Ground-space overlaps and the gap of a 4-state chain with a matrix-product ground state

On an infinite chain with the states |0⟩, |1⟩, |2⟩, |3⟩, Ω has amplitudes ⋯A(s₁)A(s₂)⋯, where
A(0) = [[0,1], [3,0]]
A(1) = [[0,1], [0,0]]
A(2) = [[1,0], [0,−1]]
A(3) = [[1,0], [0,2]]
In H = Σhᵢ, each h projects 2 adjacent sites on the kernel of their density matrix in Ω. Bound the bulk gap Δ.

All bounds are rounded outwards (lower ones down, upper ones up). Percentages come from the printed bounds.

The entries of A(s₁)A(s₂) give the 2-site states that occur in Ω:
(1,1): 3|00⟩ + 3|10⟩ + |22⟩ + |23⟩ + |32⟩ + |33⟩
(1,2): −|02⟩ + 2|03⟩ − |12⟩ + 2|13⟩ + |20⟩ + |21⟩ + |30⟩ + |31⟩
(2,1): 3|02⟩ + 3|03⟩ − 3|20⟩ + 6|30⟩
(2,2): 3|00⟩ + 3|01⟩ + |22⟩ − 2|23⟩ − 2|32⟩ + 4|33⟩
They span 4 of 16 dimensions. Products of length 1 span all 2×2 matrices and 2 sites have exactly 4 zero-energy states. So on any longer stretch those differ only by their end indices, and Ω is the infinite chain's only one.

Lower bounds. Let εₘ be the least nonzero level of m consecutive terms with open ends. Terms more than 1 apart commute, so their products are ≥ 0, and ‖h‖ ≤ 1. Squaring the block and adding its translates, as Knabe did, then gives Δ ≥ (mεₘ − 1)/(m − 1). Gosset and Mozgunov's weights j(m + 1 − j) on the terms give (25/21)(ε₄ − 1/5) at m = 4. A semidefinite program also finds a γ for which H² − γH splits into positive m-term pieces and positive distant products, so Δ ≥ γ.
m | largest matrix | εₘ ≥ | Knabe | Gosset–Mozgunov | unknowns in the program | γ | seconds
2 | 32 | 0.4897 | none | none | 37 | 0.174046 | 0.04
3 | 128 | 0.3763 | 0.0644 | 0.105 | – | not run | 0.02
4 | 512 | 0.3065 | 0.0753 | 0.126 | – | not run | 0.4

The transfer map E(X) = ΣA(s)XA(s)ᵀ is [[2,2], [9,5]] on X₁₁,X₂₂ and [[1,3], [3,1]] on X₁₂,X₂₁. From (x + 2)(x + 1)(x − 4)(x − 8) = 0 its top eigenvalue is λ = 8, with left eigenvector L = diag(3, 2) and right R = diag(1, 3). The next in modulus is 4, so the correlation length is 1.44.

Inner products of n-site ground states are entries of Eⁿ, here block by block:
E²: [[22,14], [63,43]]; [[10,6], [6,10]]
E³: [[170,114], [513,341]]; [[28,36], [36,28]]
E⁴: [[1366,910], [4095,2731]]; [[136,120], [120,136]]
E⁵: [[10922,7282], [32769,21845]]; [[496,528], [528,496]]
They fix δ = ‖G_XY G_YZ − G_XYZ‖, where G projects on the zero-energy states of adjacent stretches X, Y, Z. Following Fannes, Nachtergaele and Werner, cover the chain by blocks XY of m terms, s = |X| = |Z| sites apart. Each is at least εₘ(1 − G), and those projectors add up to an operator with gap at least 1 − 2δ. Averaging over the s placements gives Δ ≥ (s/m)εₘ(1 − 2δ):
2+1+2 sites: δ ≤ 0.56, no bound
2+2+2 sites: δ ≤ 0.244, Δ ≥ (2/3)·0.3763·0.512 ≥ 0.128
3+2+3 sites: δ ≤ 0.256, Δ ≥ (3/4)·0.3065·0.488 ≥ 0.112
Nachtergaele's martingale method instead sorts an excitation by the leftmost site Z at which it leaves the ground space. If YZ has n sites and m terms, X is infinite and δ√n < 1, then Δ ≥ εₘ(1 − δ√n)²/m:
∞+2+1 sites: δ ≤ 0.225, δ√3 ≤ 0.39, Δ ≥ 0.4897·0.61²/2 ≥ 0.0911
∞+3+1 sites: δ ≤ 0.118, δ√4 ≤ 0.236, Δ ≥ 0.3763·0.764²/3 ≥ 0.0732
∞+4+1 sites: δ ≤ 0.0569, δ√5 ≤ 0.128, Δ ≥ 0.3065·0.872²/4 ≥ 0.0582

One site has density matrix [[3,1,0,0], [1,1,0,0], [0,0,1,−1], [0,0,−1,3]]/8. A single mode Σₓe^(ikx)(Oₓ − ⟨O⟩)Ω is orthogonal to Ω, so Δ is at most its energy f/S, where f and S are the Fourier sums over all x of ⟨O₀†HOₓ⟩ and of the connected Cₓ = ⟨O₀†Oₓ⟩. The 9 best distinct bounds from the |s⟩⟨t|, with k the best multiple of π/2 or π/3 for each O:
O | ⟨O⟩ | C₀, C₁, C₂ | f | k | S | Δ ≤
|0⟩⟨1| | 1/8 | 7/64, −1/64, 1/512 | 7/47 − (35/1504) cos k | π | 65/448 | 1.19
|0⟩⟨2| | 0 | 1/8, −3/64, 3/256 | 89/752 − (79/1504) cos k | π | 1/4 | 257/376
|0⟩⟨3| | 0 | 3/8, 3/32, 33/512 | 247/752 + (9/376) cos k | 0 | 129/160 | 0.438
|1⟩⟨1| | 1/8 | 7/64, −1/64, 1/512 | 65/376 − (35/1504) cos k | π | 65/448 | 826/611
|1⟩⟨3| | 0 | 3/8, 1/32, 1/256 | 437/752 + (75/1504) cos k | 0 | 37/80 | 1.37
|2⟩⟨0| | 0 | 3/8, −3/64, 3/256 | 441/752 − (39/1504) cos k | π | 1/2 | 921/752
|3⟩⟨0| | 0 | 3/8, 3/32, 33/512 | 333/752 + (21/752) cos k | 0 | 129/160 | 0.584
|3⟩⟨1| | 0 | 1/8, 1/32, 1/256 | 111/752 + (77/1504) cos k | 0 | 17/80 | 0.936
|3⟩⟨2| | −1/8 | 7/64, 1/32, −1/256 | 13/94 + (63/752) cos k | 2π/3 | 101/1216 | 1.17
Optimizing a plane wave of one tensor that replaces the A's on 1, 2, 3, 4 sites (12, 48, 192, 768 parameters, 5 s) gives Δ ≤ 0.174047, 0.174047, 0.174047, 0.174047 at k = 0.

So 0.174046 ≤ Δ ≤ 0.174047, a width of under 0.001% of the upper bound. Overlapping blocks reach 74% of the upper bound, and the martingale method 52%.